Raising a lower bound a few operators at a time: 6 electrons in 5 orbitals of the anion C=CC[CH2-] with its C1–C2 bond stretched to 2.45 Å

The anion C₄H₇⁻ (SMILES C=CC[CH2-], with its heavy atoms numbered from the left), with its C1–C2 bond stretched from 1.35 to 2.45 Å. We keep 6 electrons in 5 atom-centred combinations of RHF/6-31G* orbitals, and freeze the other 26. They are 1 = sp(C1→C2), 2 = sp(C2→C1), 3 = p(C1), 4 = p(C2), 5 = sp(C4).

Let a_p and b_p remove an up and a down electron from orbital p, and E_pq = a_p†a_q + b_p†b_q. Then H = Σ h_pq E_pq + ½ Σ (pq|rs) (E_pq E_rs − δ_qr E_ps) is defined by these rounded integrals, with h_pq = h_qp and (pq|rs) = (qp|rs) = (rs|pq). Any others are set to zero. That can drop small repulsion integrals, apart from their mean field, which we add to h. With that and the rounding, this H is only a model of the active space. Energies are in millihartree.
h11 = −1585, h22 = −1726, h33 = −1442, h44 = −1440, h55 = −1243, h12 = −125, h13 = 61, h14 = 5, h15 = 18, h23 = 26, h24 = −5, h25 = 7, h34 = −20, h35 = −1, h45 = 66
(11|11) = 629, (11|22) = 312, (11|33) = 506, (11|44) = 239, (11|55) = 128, (22|22) = 666, (22|33) = 255, (22|44) = 528, (22|55) = 185, (33|33) = 546, (33|44) = 203, (33|55) = 115, (44|44) = 572, (44|55) = 224, (55|55) = 597
(12|12) = 8, (13|13) = 36, (14|14) = 2, (24|24) = 65, (45|45) = 4
(11|12) = −15, (11|13) = −15, (11|14) = −6, (11|24) = −5, (11|25) = −4, (11|34) = −2, (11|45) = 5, (22|13) = −16, (22|14) = 2, (22|25) = −3, (22|34) = −5, (22|35) = −2, (22|45) = 21, (33|12) = −16, (33|13) = −13, (33|14) = −6, (33|23) = −2, (33|24) = −9, (33|25) = −3, (33|34) = −2, (33|45) = 3, (44|12) = −5, (44|13) = −12, (44|14) = 6, (44|15) = 2, (44|24) = 5, (44|34) = −10, (44|35) = −2, (44|45) = 21, (55|14) = 6, (55|24) = 14, (55|25) = 6, (55|34) = −2, (55|45) = −3
(12|13) = −2, (12|34) = 2, (13|24) = 6, (14|24) = 4, (23|24) = 2, (24|25) = 4

E₀ is the lowest energy of this finite-basis H for 6 electrons with total spin 0. ⟨H⟩ is linear in the moments γ_pq = ⟨E_pq⟩ and Γ(pq|rs) = ⟨E_pq E_rs⟩ − δ_qr γ_ps, the spin-free one- and two-electron reduced density matrices (RDMs). As H is real, we can take the state to be real, with γ_pq = γ_qp and Γ(pq|rs) = Γ(rs|pq) = Γ(qp|sr). Minimizing ⟨H⟩ over all values of the moments that meet a chosen set of necessary conditions is a semidefinite program, and gives a lower bound (the variational 2-RDM method, or bootstrap).

Our operators are the excitations E_pq, the triplet excitations M_pq = √6 b_p†a_q, the singlet pairs S_pq = b_q a_p + b_p a_q, the triplet pairs T_pq = √6 a_q a_p, the hole pairs S† and T†, and c_p = √2 a_p and c†. The square roots only clear fractions. Averaging a state over all directions of its spin leaves γ and Γ unchanged, so we always do so, for trial states too. Then γ and Γ determine the averages of our operators' products. Normal ordering gives
⟨E_pq†E_rs⟩ = δ_pr γ_qs + Γ(qp|rs)
⟨M_pq†M_rs⟩ = 3δ_pr γ_qs − Γ(qp|rs) − 2Γ(qs|rp)
⟨T_pq†T_rs⟩ = Γ(pr|qs) − Γ(ps|qr)
For holes, add 2δ_pq w_rs + 2δ_rs w_pq − δ_ps w_rq − δ_rq w_ps to each Γ(pq|rs), where w = δ − γ.

The N-representability conditions that we impose are:
- Sum rules, two for the number of electrons and one for the total spin: Σ γ_pp = 6, Σ_r Γ(pq|rr) = 5γ_pq and Σ_r Γ(pr|rq) = −γ_pq.
- Box bounds: 0 ≤ γ_pp ≤ 2, 0 ≤ Γ(pp|qq) ≤ 4, and any other γ is within ±1 and Γ within ±2.
- ⟨A†A⟩ ≥ 0 for each single operator A above.
- The square O†O has ⟨O†O⟩ ≥ 0 for every real combination O of the operators in a chosen basis, so that their moment matrix ⟨A†B⟩ is positive semidefinite. It has a block for each type of operator, and the constant 1 counts as type E. Complete blocks give the P (S, T), Q (S†, T†) and G (E, M) conditions.

This H is small enough to diagonalize, so we do that first. To make a trial state, we take the main kets of the exact lowest state, and optimize and round their amplitudes. This trial state, which we don't normalize, gives an upper bound. In its kets, pq creates the singlet pair a_p†b_q† + a_q†b_p†, and pp creates a_p†b_p†.
ψ = 100|22 33 55⟩ + 60|12 33 55⟩ − 44|22 33 45⟩ + 40|12 34 55⟩ − 37|12 33 45⟩ + 23|22 34 55⟩ + 21|11 34 55⟩ + 18|11 33 55⟩ + 15|12 35 44⟩ − 13|11 22 55⟩ − 13|11 33 45⟩ + 10|11 35 44⟩ + 10|22 33 44⟩ − 10|33 44 55⟩ + 9|13 24 55⟩ + 8|12 33 44⟩ + 8|22 35 44⟩ + 6|11 44 55⟩ + 5|11 22 45⟩ + 4|11 33 44⟩ + 4|12 44 55⟩ − 3|15 22 33⟩ − 3|15 24 33⟩ + 2|11 23 55⟩ + 2|13 25 44⟩ + 2|23 44 55⟩ + |11 25 34⟩
Its energy is U ≈ −5105.044. The orbitals hold 0.63, 1.38, 1.75, 0.55 and 1.69 electrons. By the gap we mean U minus the lower bound, and by a gain or loss a rise or fall of the lower bound. We also solve with complete blocks beforehand, and use that bound and E₀ to judge our progress and decide when to stop.

We start from 25 operators, and add 16 by a quick search that, after each solve, takes the candidate with the highest estimated gain per operator. That gives this basis:
Complete blocks: S, T
Block E: E11, E22, E24, E31, E33, E42, E44, E52, E54, E55
Block M: M23, M41, M51, M53
Block T†: T14†, T25†
The bound is then −5315.4.

At each step we look for single operators or small groups that would rule out the current minimizer, and shortlist them, mainly by cheap estimates that use ψ. We try each candidate by solving again, and keep the one that raises the bound most per operator. Those that we show or work through are picked afterwards: the winner, and a sample that favours large gains and violations. Choices are made before rounding, and ties or very near ties are broken arbitrarily. Gains, losses and computed bounds follow from the rounded gaps, so a very small gain or loss shows as zero. Moments, matrix entries, weights and other diagnostics are each rounded from unrounded values, so they can disagree in the last digits, or show as zero when small. Numbers are computed in floating point unless they are called proved. Proved bounds are rounded outwards, and the windows between them come from the printed numbers. By the minimizer we mean the optimal moments, taken near their analytic centre if they aren't unique.

The dual solution is a certificate: it writes ⟨H⟩ as the bound plus nonnegative terms, such as weighted squares. A term's slack is its value in ψ, so the slacks add up to the gap and show where the bound, or ψ, falls short. In a tight certificate, an operator's square can therefore have a large weight only if the operator nearly annihilates ψ. A certificate's split into squares isn't unique, so squares that we quote in different places can come from different splits. If a square averages to −v at the minimizer, forcing it up to zero should raise the bound by about kv²/2, where k is its stiffness. A new operator often gains more than that, since it allows other squares too. One extra solve gives the stiffness of every square: 1/k = gᵀ(∇²Φ)⁻¹g, where g is the gradient of that average with respect to the independent moments, and Φ = −μ Σ log det is the interior-point solver's barrier, summed over the blocks and scalar inequalities, at the central path's point with μ = gap/200.

Step 1. The gap is 210.4. We try 50 candidates, and show 12.
(a) The minimizer has γ33 = 1.247 (1.75 in ψ), Γ(34|45) = −0.654 (−0.45 in ψ; coefficient 0 in ⟨H⟩), Γ(35|53) = −0.910 (−1.42 in ψ; coefficient 0 in ⟨H⟩), γ44 = 0.783, Γ(33|55) = 1.954, Γ(35|44) = 0.188 and Γ(44|44) = 0.246. For O = M53 − 0.7 M44,
⟨O†O⟩ = [3γ33 − 2Γ(33|55) − Γ(35|53)] + 0.49[3γ44 − 3Γ(44|44)] + 1.4[2Γ(34|45) + Γ(35|44)] = 0.743 + 0.789 − 1.568 = −0.036, against 0.61 in ψ.
Adding M44 would give the enlarged matrix the lowest eigenvalue −0.17, whose eigenvector's square has stiffness 5.3, which suggests a gain of 0.1. It gains 0.0.
(b) The minimizer has Γ(13|23) = −0.37 (0.06 in ψ; coefficient 0 in ⟨H⟩) and Γ(11|34) = 0.88 (0.38 in ψ; coefficient −4 in ⟨H⟩, counting every term with this moment). For A = M23, B = M31 and C = M41,
⟨A†A⟩ = 3γ33 − 2Γ(22|33) − Γ(23|32) = 0.84
⟨A†B⟩ = −3Γ(13|23) = 1.10, ⟨B†B⟩ = 3γ11 − 2Γ(11|33) − Γ(13|31) = 1.38
⟨A†C⟩ = −2Γ(13|24) − Γ(14|23) = 0.89, ⟨B†C⟩ = −2Γ(11|34) − Γ(13|41) = −1.53, ⟨C†C⟩ = 3γ11 − 2Γ(11|44) − Γ(14|41) = 1.66
So O = A − B − 0.9C has ⟨O†O⟩ = −3.0, against 2.3 in ψ.
Adding M31 would give eigenvalue −1.4 and stiffness 4.1, so we expect 4.0. It gains 2.3.
(c) The minimizer has Γ(12|55) = 1.78 (1.40 in ψ; coefficient 0 in ⟨H⟩), Γ(22|22) = 0.49 (0.86 in ψ), Γ(12|21) = 0.12 (0.49 in ψ; coefficient 8 in ⟨H⟩), γ22 = 1.24, γ55 = 1.59, Γ(12|22) = 0.48, Γ(22|55) = 2.09 and Γ(55|55) = 1.18. For O = E55 − 0.8 E12 − 0.8 E22,
⟨O†O⟩ = [γ55 + Γ(55|55)] + 0.64[γ22 + Γ(12|21)] + 0.64[γ22 + Γ(22|22)] − 1.6Γ(12|55) − 1.6Γ(22|55) + 1.28Γ(12|22) = 2.77 + 0.87 + 1.11 − 2.85 − 3.34 + 0.61 = −0.83, against 0.53 in ψ.
Adding E12 would give eigenvalue −0.65 and stiffness 75, so we expect 16. It gains 45.7.
Gains from other candidates: M13 → 11.5; M13, M24 and M31 → 15.3; M13 and M31 → 14.6; S11†, S12† and S33† → 11.9; S11† and S33† → 6.4; T15† → 1.7; T23† → 0.5; T24† → 1.9; T34† → 2.3.
We keep E12, which moves an electron from sp(C2→C1) to sp(C1→C2). The operator E12 − 1.5 E11 takes an electron from the antibonding combination of sp(C2→C1) and sp(C1→C2), φ2 − 1.5φ1 (where φ_p is orbital p), which holds only 0.09 electrons. So its square averages to only 0.40 in ψ, against 1.9 for E12 alone. The new certificate has E12 in the square of E22 − 0.75 E11 − 0.65 E33 + 0.55 E12 + …, with weight 65, and its cross terms with E12 supply −54 of the coefficient −250 of γ12 in ⟨H⟩.

Step 2. The gap is 164.7. We try 50 candidates, and show 10.
(a) The minimizer has γ33 = 1.321 (1.75 in ψ), Γ(11|33) = 1.18, Γ(12|33) = 1.16, Γ(13|31) = −0.43, Γ(13|32) = −0.43, Γ(22|33) = 1.68 and Γ(23|32) = −0.67. For O = M23 + 0.8 M13,
⟨O†O⟩ = [3γ33 − 2Γ(22|33) − Γ(23|32)] + 0.64[3γ33 − 2Γ(11|33) − Γ(13|31)] − 1.6[2Γ(12|33) + Γ(13|32)] = 1.27 + 1.30 − 3.02 = −0.45, against 0.39 in ψ.
Adding M13 would give eigenvalue −1.4 and stiffness 7.3, so we expect 7.2. It gains 7.3.
(b) The minimizer has Γ(11|23) = −0.86 (0.00 in ψ; coefficient 0 in ⟨H⟩) and Γ(11|22) = 1.34 (0.54 in ψ). For A = M21, B = M31 and C = M53,
⟨A†A⟩ = 3γ11 − 2Γ(11|22) − Γ(12|21) = 0.14
⟨A†B⟩ = −2Γ(11|23) − Γ(12|31) = 1.79, ⟨B†B⟩ = 3γ11 − 2Γ(11|33) − Γ(13|31) = 1.17
⟨A†C⟩ = −Γ(12|53) − 2Γ(13|52) = 0.65, ⟨B†C⟩ = −3Γ(13|53) = −1.35, ⟨C†C⟩ = 3γ33 − 2Γ(33|55) − Γ(35|53) = 0.99
So O = A − 0.9B − 0.6C has ⟨O†O⟩ = −4.0, against 1.1 in ψ.
Adding M21 and M31 would give eigenvalue −2.3 and stiffness 3.8, so we expect 10. They gain 9.1, and separately they gain 3.4 and 1.1.
(c) The minimizer has Γ(11|22) = 1.34 (0.54 in ψ), γ11 = 1.03, γ12 = 0.83, γ22 = 1.33, Γ(11|11) = 0.23, Γ(11|12) = 0.13, Γ(12|21) = 0.26, Γ(12|22) = 0.73 and Γ(22|22) = 0.66. For O = E22 − 0.9 E21 − 0.8 E11,
⟨O†O⟩ = [γ22 + Γ(22|22)] + 0.81[γ11 + Γ(12|21)] + 0.64[γ11 + Γ(11|11)] − 1.8[γ12 + Γ(12|22)] − 1.6Γ(11|22) + 1.44Γ(11|12) = 1.99 + 1.04 + 0.81 − 2.81 − 2.14 + 0.19 = −0.92, against 0.45 in ψ.
Adding E21 would give eigenvalue −0.63 and stiffness 68, so we expect 13. It gains 40.9.
Gains from other candidates: E14 → 17.9; E14 and E23 → 31.5; M34 → 1.0; M35 → 0.3; M52 → 0.2; M54 → 2.8; T12† and T34† → 13.3.
We keep E21, which moves an electron from sp(C1→C2) to sp(C2→C1). The operator E21 − 0.6 E22 takes an electron from the antibonding combination of sp(C1→C2) and sp(C2→C1), φ1 − 0.6φ2, which holds only 0.09 electrons. So its square averages to only 0.18 in ψ, against 1.1 for E21 alone. The new certificate has E21 in the square of E22 − 0.85 E11 − 0.7 E33 − 0.49 E21 + …, with weight 77, and its cross terms with E21 supply −74 of the coefficient −250 of γ12 in ⟨H⟩.

Step 3. The gap is 123.8. We try 47 candidates, and show 13.
Slack in each block or other part of the certificate, leaving out any that rounds to zero: single operators 7, E 40, S 48, T 28, T† 1.
(a) The minimizer has Γ(23|52) = 0.70 (−0.18 in ψ; coefficient 0 in ⟨H⟩), Γ(23|42) = −0.82 (−0.35 in ψ; coefficient 4 in ⟨H⟩), γ22 = 1.32, Γ(23|32) = −0.97, Γ(24|42) = −0.64, Γ(24|52) = 0.57 and Γ(25|52) = −0.80. For O = E32 + 0.8 E42 − 0.8 E52,
⟨O†O⟩ = [γ22 + Γ(23|32)] + 0.64[γ22 + Γ(24|42)] + 0.64[γ22 + Γ(25|52)] + 1.6Γ(23|42) − 1.6Γ(23|52) − 1.28Γ(24|52) = 0.35 + 0.44 + 0.33 − 1.31 − 1.12 − 0.73 = −2.04, against 0.13 in ψ.
Adding E32 would give eigenvalue −1.1 and stiffness 22, so we expect 13. It gains 15.4.
(b) The minimizer has Γ(11|45) = −0.63 (−0.39 in ψ; coefficient 10 in ⟨H⟩) and Γ(15|24) = 0.35 (−0.02 in ψ; coefficient 0 in ⟨H⟩). For A = M51, B = M41 and C = M25,
⟨A†A⟩ = 3γ11 − 2Γ(11|55) − Γ(15|51) = 0.68
⟨A†B⟩ = −2Γ(11|45) − Γ(14|51) = 0.94, ⟨B†B⟩ = 3γ11 − 2Γ(11|44) − Γ(14|41) = 1.42
⟨A†C⟩ = −3Γ(15|25) = 0.35, ⟨B†C⟩ = −Γ(14|25) − 2Γ(15|24) = −0.60, ⟨C†C⟩ = 3γ55 − 2Γ(22|55) − Γ(25|52) = 1.09
So O = A − 0.8B − 0.6C has ⟨O†O⟩ = −0.52, against 0.72 in ψ.
Adding M25 would give eigenvalue −0.34 and stiffness 2.5, so we expect 0.1. It gains 0.1.
Gains from other candidates: E13 → 11.9; E25 → 4.2; M14 → 0.6; M34 → 3.1; M35 → 0.9; M35 and M44 → 2.2; M45 → 0.8; S11† and S33† → 9.2; T12†, T34† and T35† → 17.4; T13† → 7.8; T45† → 5.5.
We keep E32, which moves an electron from sp(C2→C1) to p(C1).

Step 4. The gap is 108.4. We try 47 candidates, and show 12.
(a) The minimizer has Γ(14|55) = −0.54 (−0.01 in ψ; coefficient 12 in ⟨H⟩) and Γ(14|33) = 0.45 (0.00 in ψ; coefficient −12 in ⟨H⟩). For A = E14, B = E24, C = E33 and D = E55,
⟨A†A⟩ = γ44 + Γ(14|41) = 0.44
⟨A†B⟩ = Γ(14|42) = −0.42, ⟨B†B⟩ = γ44 + Γ(24|42) = 0.14
⟨A†C⟩ = Γ(14|33) = 0.45, ⟨B†C⟩ = Γ(24|33) = 0.01, ⟨C†C⟩ = γ33 + Γ(33|33) = 2.51
⟨A†D⟩ = Γ(14|55) = −0.54, ⟨B†D⟩ = Γ(24|55) = −0.12, ⟨C†D⟩ = Γ(33|55) = 2.27, ⟨D†D⟩ = γ55 + Γ(55|55) = 2.55
So O = A + 0.7B − 0.7C + 0.7D has ⟨O†O⟩ = −1.3, against 0.40 in ψ.
Adding E14 would give eigenvalue −0.75 and stiffness 42, so we expect 12. It gains 16.9.
(b) The minimizer has Γ(11|15) = −0.30 (0.00 in ψ; coefficient 0 in ⟨H⟩) and Γ(11|45) = −0.66 (−0.39 in ψ; coefficient 10 in ⟨H⟩). For A = M51, B = M11 and C = M41,
⟨A†A⟩ = 3γ11 − 2Γ(11|55) − Γ(15|51) = 0.68
⟨A†B⟩ = −3Γ(11|15) = 0.90, ⟨B†B⟩ = 3γ11 − 3Γ(11|11) = 1.67
⟨A†C⟩ = −2Γ(11|45) − Γ(14|51) = 0.91, ⟨B†C⟩ = −3Γ(11|14) = −0.10, ⟨C†C⟩ = 3γ11 − 2Γ(11|44) − Γ(14|41) = 1.54
So O = A − 0.5B − 0.5C has ⟨O†O⟩ = −0.38, against 0.41 in ψ.
Adding M11 would give eigenvalue −0.26 and stiffness 13, so we expect 0.4. It gains 0.8.
Gains from other candidates: E13, E43 and E53 → 23.4; E51 → 5.3; M33 → 1.0; M34 → 4.1; M35 → 1.2; M54 → 3.3; S11† and S33† → 10.8; T12† → 6.3; T13† → 1.5; T45† → 2.7.
We keep E14, which moves an electron from p(C2) to sp(C1→C2). The operator E14 + 1.5 E24 puts an electron into the bonding combination of sp(C1→C2) and sp(C2→C1), φ1 + 1.5φ2, which already holds 1.91 electrons. So its square averages to only 0.090 in ψ, against 0.41 for E14 alone. The new certificate has E14 in the square of E24 + 0.77 E55 + 0.67 E31 + 0.63 E14 − 0.47 E33 + …, with weight 18, and its cross terms with E14 supply −11 of the coefficient −12 of Γ(14|33) in ⟨H⟩.

Step 5. The gap is 91.5. We try 44 candidates, and show 7.
Terms with most slack, taking at most one from each block: the square of S11 + 0.88 S23 + 0.78 S33 + 0.66 S22 + … with weight 6.6 has 19; the square of E33 + 0.94 E11 − 0.87 E22 − 0.76 E44 + … with weight 70 has 14.
The off-diagonal moments that lower the minimizer's energy most, relative to ψ, are γ23 = −0.46 (0.00 in ψ; coefficient 52 in ⟨H⟩), γ13 = −0.18 (−0.01 in ψ; coefficient 122 in ⟨H⟩) and Γ(13|13) = −0.50 (−0.10 in ψ; coefficient 36 in ⟨H⟩).
add | lowest eigenvector of the enlarged matrix | eigenvalue −v | eigenvector's square in ψ | k | kv²/2 | gain
E23 | 0.6 E23 − 0.4 E33 − 0.3 E54 + 0.3 E22 + … | −0.57 | 0.28 | 53 | 8.6 | 12.0
M11, M22, M32 | 0.6 M32 − 0.5 M22 − 0.5 M11 + 0.3 M23 + … | −2.0 | 0.27 | 6.4 | 13 | 14.7
M15 | 0.8 M51 − 0.5 M41 − 0.3 M23 − 0.2 M15 + … | −0.079 | 0.22 | 11 | <0.1 | 0.1
M33 | 0.6 M33 + 0.6 M51 + 0.4 M53 − 0.3 M23 + … | −1.0 | 0.21 | 4.8 | 2.4 | 2.4
M35 | 0.7 M35 + 0.7 M53 + 0.2 M23 − 0.08 M51 + … | −1.3 | 0.72 | 0.53 | 0.4 | 0.2
M35, M44 | 0.6 M35 + 0.6 M53 − 0.5 M44 + 0.03 M51 + … | −2.3 | 0.12 | 0.55 | 1.5 | 1.7
T24†, T35† | 0.7 T35† − 0.6 T24† − 0.4 T14† + 0.08 T25† | −1.6 | 0.08 | 4.4 | 5.6 | 4.7
We keep E23, which moves an electron from p(C1) to sp(C2→C1). The new certificate has E23 in the square of E33 − 0.89 E23 − 0.51 E31 − 0.43 E22 + …, with weight 14, and its cross terms with E23 supply 11 of the coefficient 52 of γ23 in ⟨H⟩.

Step 6. The gap is 79.5. We try 43 candidates, and show 14.
Slack by part: single operators 6, E 40, M 1, S 28, T 5.
(a) The minimizer has γ15 = −0.31 (−0.02 in ψ; coefficient 36 in ⟨H⟩) and γ11 = 0.84 (0.63 in ψ). For A = T12† and B = T25†,
⟨A†A⟩ = 6 − 3γ11 − 3γ22 + Γ(11|22) − Γ(12|21) = 0
⟨A†B⟩ = 3γ15 + Γ(12|25) − Γ(15|22) = −0.63, ⟨B†B⟩ = 6 − 3γ22 − 3γ55 + Γ(22|55) − Γ(25|52) = 0.52
So O = A + 0.7B has ⟨O†O⟩ = −0.63, against 0.17 in ψ.
Adding T12† would give eigenvalue −0.58 and stiffness 13, so we expect 2.2. It gains 2.1.
(b) The minimizer has γ11 = 0.84 (0.63 in ψ) and Γ(12|35) = −0.20 (0.16 in ψ; coefficient 0 in ⟨H⟩). For A = T25†, B = T13† and C = T14†,
⟨A†A⟩ = 6 − 3γ22 − 3γ55 + Γ(22|55) − Γ(25|52) = 0.52
⟨A†B⟩ = Γ(12|35) − Γ(15|32) = −0.11, ⟨B†B⟩ = 6 − 3γ11 − 3γ33 + Γ(11|33) − Γ(13|31) = 0.53
⟨A†C⟩ = Γ(12|45) − Γ(15|42) = −0.99, ⟨B†C⟩ = −3γ34 + Γ(11|34) − Γ(13|41) = −0.88, ⟨C†C⟩ = 6 − 3γ11 − 3γ44 + Γ(11|44) − Γ(14|41) = 2.03
So O = A + 0.9B + 0.8C has ⟨O†O⟩ = −0.80, against 0.21 in ψ.
Adding T13† would give eigenvalue −0.33 and stiffness 6.2, so we expect 0.3. It gains 0.3.
(c) The minimizer has Γ(13|13) = −0.50 (−0.10 in ψ; coefficient 36 in ⟨H⟩), Γ(13|23) = −0.16 (0.06 in ψ; coefficient 0 in ⟨H⟩), γ33 = 1.57 (1.75 in ψ), γ11 = 0.84, Γ(13|31) = −0.68, Γ(13|32) = −0.76 and Γ(23|32) = −0.96. For O = E31 + 0.9 E13 + 0.8 E23,
⟨O†O⟩ = [γ11 + Γ(13|31)] + 0.81[γ33 + Γ(13|31)] + 0.64[γ33 + Γ(23|32)] + 1.8Γ(13|13) + 1.6Γ(13|23) + 1.44Γ(13|32) = 0.16 + 0.72 + 0.39 − 0.90 − 0.26 − 1.09 = −0.98, against 0.28 in ψ.
Adding E13 would give eigenvalue −0.59 and stiffness 51, so we expect 8.9. It gains 10.6.
Gains from other candidates: E13, E43 and E53 → 21.3; E34 → 2.0; E51 → 2.7; M21 → 0.7; M25 → 0.2; M33 → 2.8; M34 → 0.4; M35 → 0.7; M35 and M44 → 1.8; M45 → 0.9; S11† and S33† → 7.8.
We keep E13, which moves an electron from p(C1) to sp(C1→C2). The operator E13 + 1.5 E23 puts an electron into the bonding combination of sp(C1→C2) and sp(C2→C1), φ1 + 1.5φ2, which already holds 1.91 electrons. So its square averages to only 0.29 in ψ, against 1.2 for E13 alone. The new certificate has E13 in the square of E31 + 0.9 E23 + 0.75 E13 + 0.34 E55 + …, with weight 13, and its cross terms with E13 supply 19 of the coefficient 36 of Γ(13|13) in ⟨H⟩.

Step 7. The gap is 68.9. We try 42 candidates, and show 8.
add | eigenvector | −v | in ψ | k | kv²/2 | gain
E45 | 0.5 E55 − 0.4 E45 + 0.4 E31 − 0.4 E22 + … | −0.19 | 0.12 | 260 | 4.7 | 7.9
M12 | 0.8 M51 − 0.4 M41 − 0.3 M12 + 0.2 M53 + … | −0.21 | 0.35 | 9.0 | 0.2 | 0.3
M33 | 0.7 M51 + 0.5 M33 − 0.4 M41 + 0.3 M53 + … | −0.87 | 0.088 | 4.0 | 1.5 | 1.7
M35 | 0.7 M35 + 0.7 M53 + 0.2 M51 − 0.2 M41 + … | −1.4 | 0.67 | 0.71 | 0.7 | 0.7
M35, M44 | 0.6 M35 + 0.6 M53 − 0.4 M44 + 0.2 M51 + … | −2.3 | 0.13 | 0.56 | 1.5 | 1.6
M55 | 0.7 M53 + 0.6 M55 + 0.3 M23 + 0.2 M41 + … | −0.062 | 0.93 | 2.0 | <0.1 | 0.0
S44†, S55† | 0.9 S55† − 0.4 S44† | −0.30 | 0.15 | 61 | 2.7 | 6.1
T34† | 0.8 T25† − 0.6 T34† + 0.3 T14† | −0.18 | 0.056 | 7.3 | 0.1 | 0.0
We keep E45, which moves an electron from sp(C4) to p(C2).

Step 8. The gap is 61.0. We try 42 candidates, and show 10.
Terms with most slack: the square of E11 − 0.95 E22 + 0.94 E33 − 0.73 E44 + … with weight 72 has 15; the square of S11 + 0.98 S24 + 0.96 S22 + 0.91 S44 + … with weight 6.6 has 7.
Off the diagonal, the energy is lowered most by γ15 = −0.42 (−0.02 in ψ; coefficient 36 in ⟨H⟩), γ13 = −0.11 (−0.01 in ψ; coefficient 122 in ⟨H⟩) and Γ(24|42) = −0.55 (−0.39 in ψ; coefficient 65 in ⟨H⟩).
add | eigenvector | −v | in ψ | k | kv²/2 | gain
E15 | 0.5 E15 + 0.4 E22 − 0.4 E55 − 0.3 E13 + … | −0.27 | 0.21 | 26 | 0.9 | 2.1
E35 | 0.6 E35 − 0.3 E32 − 0.3 E31 + 0.2 E21 + … | −1.0 | 0.06 | 8.8 | 4.4 | 5.4
E43 | 0.5 E33 + 0.4 E43 − 0.3 E44 + 0.3 E31 + … | −0.27 | 0.14 | 47 | 1.7 | 4.4
E53 | 0.7 E53 − 0.4 E13 − 0.4 E23 − 0.2 E24 + … | −1.2 | 0.19 | 7.3 | 5.3 | 5.1
M12 | 0.8 M51 − 0.4 M41 + 0.3 M53 − 0.3 M12 + … | −0.18 | 0.36 | 11 | 0.2 | 0.2
M13 | 0.6 M51 − 0.6 M23 − 0.4 M13 − 0.4 M41 + … | −0.25 | 0.090 | 5.8 | 0.2 | 0.2
M31 | 0.6 M51 − 0.6 M41 − 0.5 M31 − 0.2 M23 + … | −0.33 | 0.054 | 4.9 | 0.3 | 0.5
M33 | 0.7 M51 + 0.6 M33 − 0.4 M41 + 0.3 M53 + … | −1.1 | 0.09 | 4.2 | 2.5 | 2.6
S13†, S35† | 0.8 S13† − 0.7 S35† | −0.54 | 0.062 | 12 | 1.7 | 1.3
T45† | 0.8 T45† + 0.4 T14† + 0.4 T25† | −0.60 | 0.29 | 21 | 3.8 | 4.2
We keep E35, which moves an electron from sp(C4) to p(C1). The operator E35 + 0.4 E45 puts an electron into the combination of orbitals φ3 + 0.4φ4, which already holds 1.92 electrons. So its square averages to only 0.092 in ψ, against 0.28 for E35 alone. The new certificate has E35 in the square of E31 − 0.55 E11 − 0.54 E21 − 0.32 E35 − 0.19 E45 + …, with weight 12.

Step 9. The gap is 55.6. We try 27 candidates, and show 11.
(a) The minimizer has Γ(33|33) = 1.02 (1.52 in ψ) and Γ(33|44) = 1.06 (0.82 in ψ). For A = E33, B = E44, C = E55 and D = E43,
⟨A†A⟩ = γ33 + Γ(33|33) = 2.53
⟨A†B⟩ = Γ(33|44) = 1.055, ⟨B†B⟩ = γ44 + Γ(44|44) = 0.83
⟨A†C⟩ = Γ(33|55) = 2.412, ⟨B†C⟩ = Γ(44|55) = 0.871, ⟨C†C⟩ = γ55 + Γ(55|55) = 2.85
⟨A†D⟩ = Γ(33|34) = 0.54, ⟨B†D⟩ = γ34 + Γ(34|44) = 0.74, ⟨C†D⟩ = Γ(34|55) = 1.08, ⟨D†D⟩ = γ33 + Γ(34|43) = 1.41
So O = A − B − 0.8C + 0.7D has ⟨O†O⟩ = −0.19, against 0.37 in ψ.
Adding E43 would give eigenvalue −0.16 and stiffness 130, so we expect 1.7. It gains 3.9.
(b) The minimizer has Γ(33|33) = 1.02 (1.52 in ψ), Γ(33|44) = 1.06 (0.82 in ψ), γ34 = 0.60 (0.49 in ψ; coefficient −40 in ⟨H⟩), γ33 = 1.51, γ44 = 0.70, Γ(33|34) = 0.54, Γ(34|43) = −0.10, Γ(34|44) = 0.13 and Γ(44|44) = 0.13. For O = E34 − 0.7 E33 + 0.6 E44,
⟨O†O⟩ = [γ44 + Γ(34|43)] + 0.49[γ33 + Γ(33|33)] + 0.36[γ44 + Γ(44|44)] − 1.4[γ34 + Γ(33|34)] + 1.2Γ(34|44) − 0.84Γ(33|44) = 0.600 + 1.240 + 0.299 − 1.596 + 0.156 − 0.890 = −0.191, against 0.35 in ψ.
Adding E34 would give eigenvalue −0.27 and stiffness 27, so we expect 1.0. It gains 3.1.
Gains from other candidates: E25 → 2.4; E51 → 3.3; M13 → 0.3; M33 → 0.2; M43 → 1.1; M52 → 0.1; S11† and S33† → 2.6; T35† → 0.4; T45† → 1.7.
We keep E43, which moves an electron from p(C1) to p(C2). The new certificate has E43 in the square of E33 + 0.72 E11 − 0.65 E44 + 0.21 E43 + …, with weight 31, and its cross terms with E43 supply −8.5 of the coefficient −40 of γ34 in ⟨H⟩.

Step 10. The gap is 51.7. We try 37 candidates, and show 11.
Slack by part: single operators 6, E 26, S 16, T 4.
(a) The minimizer has Γ(15|44) = −0.38 (−0.01 in ψ; coefficient 4 in ⟨H⟩), Γ(15|51) = −0.77 (−0.54 in ψ; coefficient 0 in ⟨H⟩), Γ(15|32) = −0.28 (−0.08 in ψ; coefficient 0 in ⟨H⟩), γ11 = 0.82, γ22 = 1.33, γ44 = 0.70, Γ(23|32) = −0.89, Γ(23|44) = −0.12 and Γ(44|44) = 0.14. For O = E51 + 0.5 E32 + 0.4 E44,
⟨O†O⟩ = [γ11 + Γ(15|51)] + 0.25[γ22 + Γ(23|32)] + 0.16[γ44 + Γ(44|44)] + Γ(15|32) + 0.8Γ(15|44) + 0.4Γ(23|44) = 0.05 + 0.11 + 0.13 − 0.28 − 0.30 − 0.05 = −0.34, against 0.15 in ψ.
Adding E51 would give eigenvalue −0.57 and stiffness 14, so we expect 2.3. It gains 3.4.
(b) The minimizer has Γ(25|34) = −0.33 (0.01 in ψ; coefficient 0 in ⟨H⟩). For A = E34, B = E52, C = E42 and D = E33,
⟨A†A⟩ = γ44 + Γ(34|43) = 0.57
⟨A†B⟩ = Γ(25|34) = −0.33, ⟨B†B⟩ = γ22 + Γ(25|52) = 0.30
⟨A†C⟩ = Γ(24|34) = 0.05, ⟨B†C⟩ = Γ(24|52) = 0.43, ⟨C†C⟩ = γ22 + Γ(24|42) = 0.77
⟨A†D⟩ = γ34 + Γ(33|34) = 1.11, ⟨B†D⟩ = Γ(25|33) = −0.09, ⟨C†D⟩ = Γ(24|33) = −0.03, ⟨D†D⟩ = γ33 + Γ(33|33) = 2.63
So O = A + B − 0.5C − 0.3D has ⟨O†O⟩ = −0.46, against 0.18 in ψ.
Adding E34 would give eigenvalue −0.34 and stiffness 18, so we expect 1.0. It gains 7.0.
Gains from other candidates: E53 → 3.1; M12 → 0.0; M14 → 0.0; M22 → 0.0; M42 → 0.0; M43 → 0.8; S22† and S55† → 1.3; T12† → 1.5; T13† and T45† → 4.0.
We keep E34, which moves an electron from p(C2) to p(C1). The new certificate has E34 in the square of E33 − 0.6 E44 + 0.56 E11 − 0.45 E34 + …, with weight 33, and its cross terms with E34 supply −29 of the coefficient −40 of γ34 in ⟨H⟩.

Step 11. The gap is 44.7. We try 35 candidates, and show 9.
Terms with most slack: the square of E22 − 0.89 E11 − 0.88 E33 + 0.68 E44 + … with weight 90 has 10; the square of S44 + 0.69 S11 + 0.68 S22 − 0.53 S12 + … with weight 15 has 6; the square of S55† with weight 117 has 3.2.
Off the diagonal, the energy is lowered most by γ15 = −0.31 (−0.02 in ψ; coefficient 36 in ⟨H⟩), Γ(24|42) = −0.53 (−0.39 in ψ; coefficient 65 in ⟨H⟩), γ13 = −0.09 (−0.01 in ψ; coefficient 122 in ⟨H⟩) and γ23 = −0.15 (0.00 in ψ; coefficient 52 in ⟨H⟩).
add | eigenvector | −v | in ψ | k | kv²/2 | gain
E15 | 0.5 E15 − 0.4 E35 − 0.4 E55 − 0.2 E52 + … | −0.31 | 0.23 | 27 | 1.3 | 2.3
E15, E25 | 0.5 E25 + 0.5 E15 − 0.4 E35 − 0.3 E52 + … | −0.74 | 0.13 | 15 | 4.1 | 7.4
E25 | 0.5 E25 − 0.4 E52 − 0.4 E35 + 0.3 E21 + … | −0.34 | 0.13 | 41 | 2.4 | 4.3
E53 | 0.7 E53 − 0.4 E13 − 0.3 E23 + 0.2 E35 + … | −0.63 | 0.10 | 16 | 3.2 | 4.2
M14 | 0.8 M51 − 0.5 M41 + 0.3 M53 − 0.3 M14 + … | −0.065 | 0.17 | 14 | <0.1 | 0.0
M35, M43 | 0.7 M53 − 0.5 M35 − 0.4 M43 + 0.2 M51 + … | −0.94 | 0.29 | 0.66 | 0.3 | 1.7
M43 | 0.7 M53 + 0.5 M51 − 0.4 M43 − 0.2 M41 + … | −0.27 | 0.060 | 40 | 1.5 | 1.3
S11†, S33† | 0.9 S33† + 0.3 S11† | −0.16 | 0.088 | 120 | 1.5 | 2.2
T45† | 0.8 T45† + 0.5 T25† + 0.4 T14† | −0.30 | 0.14 | 36 | 1.6 | 2.6
We keep E25, which moves an electron from sp(C4) to sp(C2→C1).

Step 12. The gap is 40.4. We try 23 candidates, and show 7.
add | eigenvector | −v | in ψ | k | kv²/2 | gain
E15 | 0.6 E15 + 0.5 E25 − 0.4 E35 − 0.3 E55 + … | −0.35 | 0.13 | 32 | 2.0 | 3.1
E51 | 0.8 E51 − 0.3 E21 − 0.3 E11 + 0.2 E33 + … | −0.46 | 0.11 | 15 | 1.6 | 2.8
E53 | 0.6 E53 + 0.3 E35 − 0.3 E13 + 0.2 E33 + … | −0.54 | 0.086 | 8.6 | 1.3 | 3.9
M34, M43 | 0.7 M53 + 0.6 M34 − 0.3 M43 + 0.2 M51 + … | −0.88 | 0.090 | 2.6 | 1.0 | 2.0
M43 | 0.8 M53 − 0.4 M43 + 0.4 M51 − 0.1 M41 + … | −0.17 | 0.073 | 58 | 0.8 | 1.1
T12† | 0.7 T12† + 0.7 T25† + 0.2 T14† | −0.33 | 0.028 | 33 | 1.8 | 2.0
T12†, T13†, T45† | 0.6 T25† + 0.6 T12† − 0.4 T13† + 0.4 T45† + … | −0.53 | 0.070 | 13 | 1.8 | 5.1
We keep E53, which moves an electron from p(C1) to sp(C4).

Step 13. The gap is 36.5. We try 23 candidates, and show 8.
Slack by part: single operators 5.0, E 22.2, S 7.5, T 1.8.
add | eigenvector | −v | in ψ | k | kv²/2 | gain
E15 | 0.6 E15 + 0.4 E25 + 0.3 E52 − 0.3 E35 + … | −0.34 | 0.12 | 27 | 1.6 | 2.8
E51 | 0.8 E51 − 0.4 E11 − 0.3 E21 − 0.2 E53 + … | −0.44 | 0.10 | 19 | 1.8 | 3.3
M13 | 0.7 M23 + 0.5 M13 − 0.4 M53 + 0.1 M41 + … | −0.12 | 0.29 | 14 | 0.1 | 0.2
M21 | 0.7 M51 + 0.6 M21 − 0.4 M41 + 0.2 M53 + … | −0.022 | 0.16 | 37 | <0.1 | 0.0
M43 | 0.8 M53 + 0.4 M51 − 0.4 M43 − 0.3 M41 + … | −0.14 | 0.060 | 60 | 0.6 | 0.8
S44†, S55† | S55† − 0.2 S44† | −0.062 | 0.014 | 1100 | 2.1 | 4.8
T12† | 0.7 T12† + 0.6 T25† + 0.2 T14† | −0.22 | 0.028 | 38 | 0.9 | 1.4
T45† | 0.8 T45† + 0.5 T25† + 0.3 T14† | −0.14 | 0.078 | 75 | 0.7 | 1.4
We keep E51, which moves an electron from sp(C1→C2) to sp(C4).

Step 14. The gap is 33.2. We try 22 candidates, and show 8.
Terms with most slack: the square of E22 − 0.95 E11 − 0.9 E33 + 0.74 E44 + … with weight 86 has 9; the square of S44 + 0.89 S11 + 0.73 S22 − 0.73 S12 + … with weight 12 has 3.5.
Off the diagonal, the energy is lowered most by Γ(24|42) = −0.52 (−0.39 in ψ; coefficient 65 in ⟨H⟩), γ13 = −0.05 (−0.01 in ψ; coefficient 122 in ⟨H⟩), γ15 = −0.13 (−0.02 in ψ; coefficient 36 in ⟨H⟩) and Γ(13|13) = −0.20 (−0.10 in ψ; coefficient 36 in ⟨H⟩).
add | eigenvector | −v | in ψ | k | kv²/2 | gain
E15 | 0.5 E15 + 0.5 E25 − 0.3 E35 − 0.3 E55 + … | −0.13 | 0.054 | 140 | 1.2 | 1.9
E41 | 0.6 E51 − 0.5 E41 − 0.3 E53 + 0.2 E42 + … | −0.12 | 0.029 | 99 | 0.7 | 1.9
S11†, S12†, S22† | 0.7 S22† + 0.6 S12† + 0.4 S11† | −0.16 | 0.063 | 160 | 2.0 | 1.8
S14†, S25† | 0.9 S25† + 0.4 S14† | −0.051 | 0.039 | 230 | 0.3 | 0.5
S25†, S33†, S55† | 0.7 S33† − 0.6 S55† − 0.3 S25† | −0.25 | 0.026 | 4.3 | 0.1 | 0.2
S44†, S55† | S55† − 0.2 S44† | −0.055 | 0.010 | 1500 | 2.3 | 4.4
T12† | 0.8 T12† + 0.5 T25† + 0.2 T14† | −0.064 | 0.033 | 170 | 0.3 | 0.7
T45† | T45† + 0.2 T25† + 0.2 T14† | −0.031 | 0.028 | 480 | 0.2 | 0.6
We keep S44† and S55†. To see why S55† and S44† go together, note that S55†|22 33 44⟩ = S44†|22 33 55⟩. These kets have amplitudes 10 and 100 in ψ, so they cancel in S55† − 0.1 S44†. Its square averages to 0.0017 in ψ, against 0.027 for S55† alone. The new certificate has S44† in the square of S55† − 0.08 S44†, with weight 155.

Step 15. The gap is 28.84. We try 26 candidates, and show 9.
add | eigenvector | −v | in ψ | k | kv²/2 | gain
E15 | 0.5 E25 + 0.5 E15 − 0.3 E35 + 0.2 E33 + … | −0.13 | 0.058 | 120 | 1.0 | 1.64
E41 | 0.6 E51 − 0.5 E41 − 0.4 E53 + 0.2 E42 + … | −0.12 | 0.038 | 88 | 0.63 | 2.09
M43, M54 | 0.7 M53 − 0.5 M54 + 0.4 M51 − 0.3 M43 + … | −0.12 | 0.034 | 48 | 0.35 | 0.45
S11†, S12†, S33† | 0.7 S33† − 0.5 S55† + 0.4 S11† + 0.3 S12† + … | −0.35 | 0.025 | 8.7 | 0.53 | 2.43
S14† | S55† − 0.1 S14† − 0.07 S44† | −0.021 | 0.026 | 360 | 0.08 | 0.34
S33† | 0.7 S33† − 0.7 S55† + 0.06 S44† | −0.22 | 0.013 | 6.3 | 0.15 | 0.13
S45† | 0.8 S45† − 0.4 S55† − 0.4 S44† | −0.036 | 0.015 | 1300 | 0.84 | 1.30
T12† | 0.9 T12† + 0.5 T25† + 0.2 T14† | −0.047 | 0.032 | 180 | 0.20 | 0.46
T12†, T23† | 0.9 T12† + 0.5 T23† + 0.2 T25† − 0.08 T14† | −0.087 | 0.026 | 260 | 1.0 | 1.69
We keep E41, which moves an electron from sp(C1→C2) to p(C2). Note that E41|12 33 55⟩ = E42|22 33 55⟩. These kets have amplitudes 60 and 100 in ψ, so they cancel in E41 − 0.6 E42. Its square averages to 0.12 in ψ, against 0.49 for E41 alone. The new certificate has E41 in the square of E11 − 0.81 E22 − 0.78 E44 − 0.41 E41 + …, with weight 17.

Step 16. The gap is 26.75. We try 25 candidates, and show 8.
Slack by part: single operators 1.7, E 17.8, S 6.5, S† 0.5, T 0.3.
add | eigenvector | −v | in ψ | k | kv²/2 | gain
E15 | 0.5 E15 + 0.4 E25 + 0.3 E33 − 0.3 E35 + … | −0.13 | 0.043 | 120 | 1.0 | 2.43
M34, M35 | 0.8 M34 + 0.4 M51 + 0.3 M35 − 0.3 M41 + … | −0.10 | 0.029 | 37 | 0.19 | 0.23
S33† | 0.7 S33† − 0.7 S55† + 0.07 S44† | −0.14 | 0.014 | 8.1 | 0.08 | 0.05
S45† | 0.7 S45† − 0.6 S55† − 0.4 S44† | −0.038 | 0.012 | 830 | 0.60 | 1.08
T12†, T23†, T34† | 0.8 T12† + 0.5 T23† + 0.3 T34† − 0.1 T14† + … | −0.094 | 0.011 | 280 | 1.2 | 1.98
T23†, T34†, T35† | 0.7 T35† + 0.5 T25† − 0.5 T23† + 0.3 T14† + … | −0.10 | 0.008 | 130 | 0.65 | 0.59
T35† | 0.8 T35† + 0.5 T25† + 0.2 T14† | −0.022 | 0.016 | 120 | 0.03 | 0.04
T45† | T45† + 0.2 T25† + 0.2 T14† | −0.042 | 0.036 | 530 | 0.47 | 0.96
We keep E15, which moves an electron from sp(C4) to sp(C1→C2). Note that E14|22 33 45⟩ = E15|22 33 55⟩. These kets have amplitudes −44 and 100 in ψ, so they cancel in E14 + 0.44 E15. Its square averages to 0.24 in ψ, against 0.41 for E14 alone.

Step 17. The gap is 24.32. We try 23 candidates, and show 5.
Off the diagonal, the energy is lowered most by Γ(24|42) = −0.49 (−0.39 in ψ; coefficient 65 in ⟨H⟩), Γ(24|24) = −0.10 (−0.06 in ψ; coefficient 65 in ⟨H⟩), Γ(13|13) = −0.18 (−0.10 in ψ; coefficient 36 in ⟨H⟩) and γ15 = −0.08 (−0.02 in ψ; coefficient 36 in ⟨H⟩).
Gains from some candidates: M12, M21 and M22 → 0.74; S15† → 0.29; S34† → 0.71; S45† → 0.73; T45† → 0.35.
A larger group can help where its members can't. So when progress is slow, we may also add many of a block's operators at once, and repeatedly drop those that the certificate needs least. Of the groups along the way that are small enough for one step (never over 14) and keep over 15% of the gain that the pruning starts with, we take the one that gains most per operator. Blocks that are hardly violated or lack fewer than four operators are left out. A dash means that the operators added gain too little to be worth pruning, or that pruning left no such group.
block | lowest eigenvalue if complete | missing operators | gain from all | group left by pruning | its gain | per operator
M | −0.36 | 21 | 5.90 | M12, M13, M21, M22, M34, M35, M54 | 3.11 | 0.44
S† | −0.18 | 13 | 10.06 | S11†, S12†, S22†, S33†, S45† | 5.27 | 1.05
T† | −0.087 | 8 | 3.07 | T12†, T23†, T34†, T35†, T45† | 2.52 | 0.50
We keep S11†, S12†, S22†, S33† and S45†.

In tables, O combines the new operators, and perhaps some already in the basis, so that its square has a negative average at the minimizer.

Steps 18 to 21, showing only what we keep:
step | gap | add | O | ⟨O†O⟩ | in ψ | gain
18 | 19.05 | S13†, S14†, S24† | S13† + S24† + 0.7 S14† | −0.18 | 0.022 | 1.82
19 | 17.23 | S34† | S55† + 0.3 S34† | −0.035 | 0.0042 | 0.75
20 | 16.48 | M52 | M51 − 0.8 M52 | −0.087 | 0.051 | 0.70
21 | 15.78 | S15† | S15† + 0.7 S13† − 0.3 S22† − 0.2 S14† | −0.040 | 0.026 | 0.46

With 28 operators added, the bound is −5120.36 and the gap is 15.32. We stop here to keep the program small.

To judge what completing one block would gain, we can add up kv²/2 over the negative eigenvectors that it would have at the last minimizer:
block | lowest eigenvalue | Σ kv²/2 | gain
E | 0 | 0 | 0.00
M | −0.14 | 2.0 | 2.81
S† | −0.070 | 0.35 | 1.15
T† | −0.067 | 1.0 | 2.96
Completing every block, which gives all of P, Q and G, would leave a gap of 10.22. Adding the T1 and T2 conditions as well, ⟨O†O + OO†⟩ ≥ 0 for every cubic O, would leave 1.784.

Call an orbital full if it holds over 1.5 electrons in ψ, empty if under 0.5, and otherwise half-full. This is what the bound loses when a whole class of operators is taken out of the basis, leaving aside the constant and any linear operators:
block | takes electrons from | puts them into | operators | loss
E | half-full | half-full | 9 | 371
E | full | half-full | 6 | 12.16
E | half-full | full | 6 | 15.2
E | full | full | 4 | 205.6
M | full | half-full | 1 | 0.02
M | half-full | half-full | 1 | 0.20
M | half-full | full | 2 | 0.71
M | full | full | 1 | 0.10
S | half-full, half-full | – | 6 | 6.65
S | full, half-full | – | 6 | 6.58
S | full, full | – | 3 | 3.05
S† | – | half-full, half-full | 6 | 9.22
S† | – | full, half-full | 4 | 4.06
S† | – | full, full | 2 | 8.32
T | half-full, half-full | – | 3 | 0.06
T | full, half-full | – | 6 | 0.06
T | full, full | – | 1 | 0.02
T† | – | half-full, half-full | 1 | 0.00
T† | – | full, half-full | 1 | 0.00

The sum-of-squares certificate for the conditions that we chose, rounded to rational numbers and verified in exact arithmetic, proves E₀ ≥ −5120.37. These are some of its main squares:
weight | operator | slack
101 | E11 − 0.76 E22 − 0.7 E44 + 0.58 E33 + … | 4.6
39 | S44 + 0.63 S45 + 0.21 S55 + 0.18 S22 + … | 0.8
36 | S24† + 0.56 S14† − 0.18 S34† + 0.17 S13† + … | 0.9
33 | S22† + 0.69 S12† + 0.32 S11† + 0.19 S44† + … | 0.7
27 | S45† − 0.53 S44† + 0.18 S15† − 0.12 S14† + … | 0.4
17 | E52 − 0.87 E42 + 0.35 E41 − 0.27 E22 + … | 0.8

With the trial state, we have proved −5120.37 ≤ E₀ ≤ −5105.04, a window of 15.33. Our earlier diagonalization gave E₀ ≈ −5106.44, so the lower bound is off by 13.93 and the upper by 1.40.